The best shape of cluster for the Kondo–Hubbard model on the sawtooth chain at n = 1

Spin-½ electrons move on an infinite one-dimensional lattice with sites A and B in each cell. Each site i also has a localized spin ½, labelled i′. Each cell's bonds, with the far end's cell offset in brackets, are of two types:
  α (base): A–A(1), with t = 1
  β (teeth): A–B, B–A(1), with t = 1.4
Coordination numbers are 4 for A, and 2 for B.

  H = −Σ_bonds t T_ij + Σ_sites [U d_i + J_K S_i·S_i′],

with T_ij = Σ_σ (c†_iσ c_jσ + h.c.), n_i = n_i↑ + n_i↓, d_i = n_i↑ n_i↓ and S_i the spin at i. Here U = 10 and J_K = 6. There is n = 1 electron per site, and e is the ground-state energy per site.

Which of these clusters of four sites gives the highest lower bound on e? Sites are named by position, so B1 is site B of cell 1.
  (a) A0 A1 A2 B2
  (b) B0 A1 A2 B2
  (c) A0 B0 A1 A2
  (d) A0 B0 A1 B1

Bounds are rounded outwards (lower ones down, upper ones up). Gaps come from the printed numbers.

Averaging a ground state over the lattice's symmetries keeps its energy and gives equivalent terms equal means. So if a cluster operator h has the same total coefficient, for each type of term, as one cell of H − μ Σ n_i, then 2e − 2μ = ⟨h⟩, which is at least the lowest level λ of h over all sectors of particle number and Sᶻ. Each bound has its own best μ, and a cluster's means refer to a mixture of the lowest states of h with the right density. A cell has one α bond and two β bonds, so with the sites numbered as listed, equal weights are:
cluster | bonds | shape | weight of a bond (α, β) | of a site (A, B)
(a) | α 12 23, β 34 | path | 1/2, 2 | 1/3, 1
(b) | α 23, β 12 34 | path | 1, 1 | 1/2, 1/2
(c) | α 13 34, β 12 23 | triangle, one dangling site | 1/2, 1 | 1/3, 1
(d) | α 13, β 12 23 34 | triangle, one dangling site | 1, 2/3 | 1/2, 1/2

Upper bounds come from trial states. Uncorrelated sites, filled at random so as to minimize just the on-site terms, have energy −4.5. A Fermi sea among frozen local spins (hardly any net spin) gives e ≤ −1.7995. A matrix-product state of bond dimension 16 gives e ≤ −4.6321. A gap is the distance from a lower bound to −4.6321, relative to the energy −4.5 + 4.6321 = 0.1321 gained over the uncorrelated sites.

Each bound is at its best μ. N lists the particle numbers in one optimal mixture, with uncertified probabilities.
cluster | equal weights | optimized weights | gap | N | seconds
(a) | −4.9060 | −4.7794 | 112% | 4 (0.98), 5 (0.01), others (0.01) | 0.4
(b) | −4.7785 | −4.7785 | 111% | 4 | 0.1
(c) | −4.7029 | −4.6700 | 29% | 3 (0.005), 4 (0.990), 5 (0.005) | 0.5
(d) | −4.6976 | −4.6616 | 22% | 4 (0.997), others (0.003) | 0.4

Cluster (d) is best either way. Here a cluster with more bonds always gives the better optimized bound. Reweighting helps (a) most, by 0.1266.

The weights of (a), at μ = 5, round to
  h = −T_23 − 2.8 T_34 + 6 S_3·S_3′ + 6 S_4·S_4′ − 0.01 d_2 + 10.01 d_3 + 10 d_4 + 0.01 n_2 − 5.01 n_3 − 5 n_4.
With 0, 1, 2, … electrons the lowest levels are about 0.00, −11.57, −19.563, −19.563, −19.563, −19.559, −19.553, −11.57, 0.00. The proved minimum gives e ≥ [−19.5628 + 5 × 2]/2 = −4.7814. A separate certificate, not shown, has less rounded coefficients, and its own minimum over all particle numbers gives −4.7794.

The weights of (c), at μ = 4.82, round to
  h = −0.5 T_13 − 0.5 T_34 − 0.94 T_12 − 1.86 T_23 + 0.02 S_1·S_1′ + 5.98 S_3·S_3′ + 6 S_2·S_2′ + 10 d_3 + 10 d_2 − 0.01 n_1 − 4.81 n_3 − 4.82 n_2.
The levels are about 0.00, −10.66, −18.955, −18.980, −18.980, −18.979, −18.965, −10.23, 0.72. The proved minimum gives e ≥ [−18.9802 + 4.82 × 2]/2 = −4.6701. A separate certificate with less rounded coefficients gives −4.6700.

For (d), at μ = 4.73, h is the sum over rows of the coefficient times the average of the operators.
operators | equal share | mean at equal shares (uncertified) | optimized coefficient, rounded
T_ij on β bonds, total −2.8:
  T_12 | 1/3 | 0.21 | −0.72
  T_23 | 1/3 | 0.21 | −1.4
  T_34 | 1/3 | 0.21 | −0.68
S_i·S_i′ on A, total 6:
  S_1·S_1′ | 1/2 | −0.73 | 0
  S_3·S_3′ | 1/2 | −0.72 | 6
d_i on A, total 10:
  d_1 | 1/2 | 0.01 | 0.05
  d_3 | 1/2 | 0.02 | 9.95
S_i·S_i′ on B, total 6:
  S_2·S_2′ | 1/2 | −0.73 | 5.78
  S_4·S_4′ | 1/2 | −0.74 | 0.22
d_i on B, total 10:
  d_2 | 1/2 | 0.01 | 10.33
  d_4 | 1/2 | 0.01 | −0.33
n_i on A, total −4.73:
  n_1 | 1/2 | 1.00 | 0
  n_3 | 1/2 | 1.00 | −4.73
n_i on B, total −4.73:
  n_2 | 1/2 | 1.00 | −4.89
  n_4 | 1/2 | 1.00 | 0.16
The terms that leave no choice add −T_13.
The levels are about 0.00, −10.27, −18.774, −18.783, −18.786, −18.785, −18.72, −9.61, 1.08. The proved minimum gives e ≥ [−18.7865 + 4.73 × 2]/2 ≥ −4.6633. A separate certificate with less rounded coefficients gives −4.6616.

The gap 0.0295 of (d) splits among the terms of H by the difference of their uncertified means:
term | coefficient per site | mean in the bound | in the best trial state | part of the gap
T_ij on α bonds | −0.5 | 0.23255 | 0.10797 | 0.0623
T_ij on β bonds | −1.4 | 0.15564 | 0.15382 | 0.0025
S_i·S_i′ on A | 3 | −0.73054 | −0.73666 | −0.0184
d_i on A | 5 | 0.01138 | 0.00842 | −0.0148
S_i·S_i′ on B | 3 | −0.74081 | −0.74104 | −0.0007
d_i on B | 5 | 0.00596 | 0.00564 | −0.0016
These approximate parts add up to 0.0293.

Two shapes can share H, each adding its own λ. Pairing (d) with (c) gives −4.6569 and with (a) −4.6615, and pairing it with (b) gains nothing at this precision.

Result: −4.6569 ≤ e ≤ −4.6321, a gap of 19%. The lower bound comes from pairing (d) with (c), by a separate certificate that is not shown.

With J_K and U tripled, the optimized bounds become (a) −13.5871, (b) −13.5871, (c) −13.5549 and (d) −13.5522, so the lead is unchanged.